The saturation field of the Kondo–Hubbard model on the anisotropic triangular lattice

Spin-½ electrons move on an infinite two-dimensional lattice. Each site i also has a localized spin ½, labelled i′. The bond vectors, in the lattice basis, are of two types:
  α (sides): (1,0), (0,1), with t = 1
  β (one diagonal): (1,1), with t = 0.5
Each site has six bonds.

  H = −Σ_bonds t T_ij + Σ_sites [U d_i + J_K S_i·S_i′],

with T_ij = Σ_σ (c†_iσ c_jσ + h.c.), n_i = n_i↑ + n_i↓, d_i = n_i↑ n_i↓ and S_i the spin at i. Here U = 3 and J_K = −4. There is n = 1 electron per site. A field adds −ω times the total Sᶻ. What is the least ω = ω_c at which the state with all spins up is a ground state?

Bounds are rounded outwards (lower ones down, upper ones up), and Lanczos's values of Δ up. Percentages come from the printed bounds.

A lower bound on ω_c. The polarized state cannot hop, and is an eigenstate of H with energy −1 per site. If one flipped spin changes H by Δ, a dilute gas of them wins for ω < −Δ. Apply 2 S⁻_i + S⁻_i′, summed over the cells R with phase exp(ik·R) at k = (π, π). Lanczos's recursion from this state has the diagonal elements 0.4, 2642/445, 17725/4183, ≈5.4072, ≈5.0364 and squared couplings 14.24, 150400/7921, ≈17.615, ≈14.071. Numbers marked ≈ are rounded from exact fractions, which the later steps use. Two vectors give Δ = 282/89 − √(1517824/198025 + 14.24) ≤ −1.5117, and further ones −2.2828, −2.6835 and −2.8353.
A larger basis has every configuration, up to translation, that H reaches in a few steps from a flip within one site. With 128 of them, the lowest Δ is about 0.000 at k = (0, 0), −0.624 at (0, π/2), −1.501 at (0, π), −2.124 at (2π/3, −2π/3), −2.667 at (2π/3, 2π/3), −2.434 at (π, π/2) and −3.025 at (π, π). At k = (π, π) the proved bounds are:
steps | configurations | ω_c is at least
1 | 8 | 1.8526
2 | 20 | 2.5411
3 | 38 | 2.8084
4 | 62 | 2.9293
6 | 128 | 3.0248
9 | 272 | 3.0650
12 | 470 | 3.0760
The flip can also fall apart. A hole at k = (π, π) changes H by at most −2.0000, and a distant down electron at k = (0, 0) by at most −1.0000, so ω_c ≥ 3, which is no better.

An upper bound. Spread the terms of one cell of H − ωSᶻ − μ Σ n_i over equivalent places in a cluster operator h, or in several (I, II, …). The whole is then a positive sum of symmetric copies of these, so if all spins up is lowest in each, it is an exact ground state. The table has the least ω for which this was proved, with each type of term's total shared equally and with the shares optimized. In equal sharing, each of several clusters counts once for every symmetric copy that it has per cell. Sites are named by position, so 10 is the site at (1,0).
row | sites | bonds | equal weights | optimized | excess over 3.076 | seconds
(a) | 00 01; 00 11 | 1α; 1β | 8.803 | 6.874 | 123% | 0.2
(b) | 00 01 11 | 2α 1β | 5.166 | 4.471 | 45% | 0.2
(c) | 00 01 10 11 | 4α 1β | 4.389 | 4.216 | 37% | 0.7

Row (a), with sites numbered from 1 as listed, has bonds α 12 in I and β 12 in II. At ω = 6.88 and μ = 0.651, take
  h on I = −2 T_12 − 2.786(S_1·S_1′ + S_2·S_2′)/2 + 2.447(d_1 + d_2)/2 − 0.512(n_1 + n_2)/2 − 5.663(Sᶻ_1 + Sᶻ_2)/2 − 4.792(Sᶻ_1′ + Sᶻ_2′)/2.
  h on II = −0.5 T_12 − 1.214(S_1·S_1′ + S_2·S_2′)/2 + 0.553(d_1 + d_2)/2 − 0.139(n_1 + n_2)/2 − 1.217(Sᶻ_1 + Sᶻ_2)/2 − 2.088(Sᶻ_1′ + Sᶻ_2′)/2.
All spins up has −6.436 and −2.095. With Sᶻ lower by ½, 1, 3/2, … the lowest levels exceed that by about 0.02, 0.002, 2.52, 2.32, 5.05, 4.81, 7.64, 10.46 on I; 0.03, 0.001, 0.81, 0.97, 1.75, 2.03, 2.72, 3.31 on II. So ω_c ≤ 6.88. The table's 6.874 has a separate certificate, not shown, with less rounded coefficients.

Row (b) has bonds α 12 23, β 13. At ω = 4.48 and μ = 1.104, take
  h = −2(T_12 + T_23)/2 − 0.5 T_13 − 2.416(S_1·S_1′ + S_3·S_3′)/2 − 1.584 S_2·S_2′ + 0.742(d_1 + d_3)/2 + 2.258 d_2 + 0.202(n_1 + n_3)/2 − 1.306 n_2 − 2.134(Sᶻ_1 + Sᶻ_3)/2 − 2.346 Sᶻ_2 − 2.706(Sᶻ_1′ + Sᶻ_3′)/2 − 1.774 Sᶻ_2′.
All spins up has −6.584. The levels exceed that by about 0.01, 0.003, 0.08, 1.10, 1.33, 2.30, 2.61, 3.50, 4.60, 5.52, 7.49, 8.96. So ω_c ≤ 4.48. The table's 4.471 has a separate certificate.

Row (c) has bonds α 12 13 24 34, β 14. At ω = 4.22 and μ = 0.754, take
  h = −2(T_12 + T_13 + T_24 + T_34)/4 − 0.5 T_14 − 1.982(S_1·S_1′ + S_4·S_4′)/2 − 2.018(S_2·S_2′ + S_3·S_3′)/2 + 1.503(d_1 + d_4)/2 + 1.497(d_2 + d_3)/2 + 0.121(n_1 + n_4)/2 − 0.875(n_2 + n_3)/2 − 2.116(Sᶻ_1 + Sᶻ_4)/2 − 2.104(Sᶻ_2 + Sᶻ_3)/2 − 2.091(Sᶻ_1′ + Sᶻ_4′)/2 − 2.129(Sᶻ_2′ + Sᶻ_3′)/2.
All spins up has −5.974. The levels exceed that by about 0.09, 0.001, 0.004, 0.76, 1.00, 1.75, 2.02, 2.77, 3.09, 3.86, 4.17, 4.97, 5.28, 6.33, 7.47, 8.44. So ω_c ≤ 4.22. The table's 4.216 has a separate certificate.

Row (c) is best, and equal weights reach only 4.389. Result: 3.076 ≤ ω_c ≤ 4.216. So no larger complex can lie more than 1.14 per flip below the best of the trial states. The upper bound comes from the separate certificate for row (c).